Two unequal rooms joined by two doors

The hard box 0 < x < 12, 0 < y < 10 has a thin hard wall at x = 8, open for 0 < y < 5 and 8 < y < 9. Bound the lowest levels of the continuum −∇².

Bounds, including those on the lowest level's shift, are rounded outwards (lower ones down, upper ones up). Gaps, percentages and the shift come from the printed numbers.

Without the wall, the first levels are 61π²/3600 = 0.1672 and 17π²/450 = 0.3729. With the doors shut, the first is 41π²/1600 = 0.252909. At energy E, the mode sin qy with q = mπ/10 has κ = √(q² − E), and with unit value at the wall and zero at both ends, its slope drops there by D = κ(coth 8κ + coth 4κ).

Weinstein's method lowers the levels by relaxing ψ = 0 on the wall to the single condition ∫gψ dy = 0. Take g = 12 on (5, 5.25), 3 on (5.25, 7.75), 2 on (7.75, 8) and 2 on (9, 9.25), so that G = ∫g sin qy dy = [12 cos(5q) − 9 cos(21q/4) − cos(31q/4) − 2 cos(8q) + 2 cos(9q) − 2 cos(37q/4)]/q. At E = 0.228:

m | κ | D | G | G²/D ≤
1 | 0.3595886i | −1.27773 | 9.95418 | −77.54
2 | 0.40839 | 0.8503 | −6.4446 | 48.85
3 | 0.8126 | 1.628 | −3.073 | 5.81
4 | 1.1624 | 2.325 | 4.339 | 8.10
5 | 1.4965 | 2.993 | 0.818 | 0.23
6 | 1.8235 | 3.647 | −1.507 | 0.63
7 | 2.1466 | 4.293 | −1.850 | 0.80
8 | 2.4675 | 4.935 | 0.912 | 0.17
9 | 2.787 | 5.574 | 3.295 | 1.95
10 | 3.105 | 6.210 | −2.842 | 1.31

The later terms add at most 6.47, for a total of at most −3.22. A negative total means that the constraint removes the one level below E, so λ₁ ≥ 0.228. From above, let ψ solve −∇²ψ = Eψ in each room. Across the doors it is piecewise linear, with 0 at the ends and 6 at 2.5, 4 at 4.5 and 1 at 8.5. Its transform is F = [17/5 sin(5q/2) + 7 sin(9q/2) − 8 sin(5q) − 2 sin(8q) + 4 sin(17q/2) − 2 sin(9q)]/q². At E = 0.232:

m | κ | D | F | F²D ≤
1 | 0.36511i | −1.587 | 13.580 | −292.6
2 | 0.40347 | 0.8415 | 13.690 | 157.8
3 | 0.8101 | 1.623 | 5.176 | 43.5
4 | 1.161 | 2.322 | −3.066 | 21.9
5 | 1.495 | 2.990 | −1.875 | 10.6
6 | 1.8224 | 3.645 | 0.494 | 0.9
7 | 2.1457 | 4.291 | 0.429 | 0.8
8 | 2.4667 | 4.933 | −0.797 | 3.2
9 | 2.786 | 5.572 | −0.939 | 5.0
10 | 3.1044 | 6.209 | 1.459 | 13.3

The later terms add at most 27.7, for a total of at most −7.9. This has the sign of ∫|∇ψ|² − Eψ², so λ₁ ≤ 0.232. With several functions of each kind the sums become matrices, whose negative eigenvalues count the levels. The first row below starts afresh, with a constant g on each piece of wall and a single hat function in each door, and later rows subdivide these, most finely near the wall's tips. Levels that the first row already fixes to within 0.05% are left out.

functions g, ψ | λ₁ | λ₂ | λ₃ | λ₅ | λ₁'s gap/shift | time
2, 2 | 0.224 to 0.237 | 0.420 to 0.467 | 0.565 to 0.580 | 0.838 to 0.865 | 56% | 0.2 s
9, 6 | 0.2293 to 0.2310 | 0.4439 to 0.4510 | 0.5686 to 0.5708 | 0.8502 to 0.8600 | 7.4% | 0.2 s
18, 14 | 0.22968 to 0.23002 | 0.4450 to 0.4464 | 0.5692 to 0.5697 | 0.8512 to 0.8528 | 1.5% | 0.3 s
37, 32 | 0.229801 to 0.229840 | 0.4454 to 0.4456 | 0.5693 to 0.5695 | 0.8515 to 0.8517 | 0.17% | 0.6 s

The shift of λ₁ from the shut room is 0.02306 to 0.02311, and the table divides by the first. That is 27% of what removing the wall would give, with 60% of it open.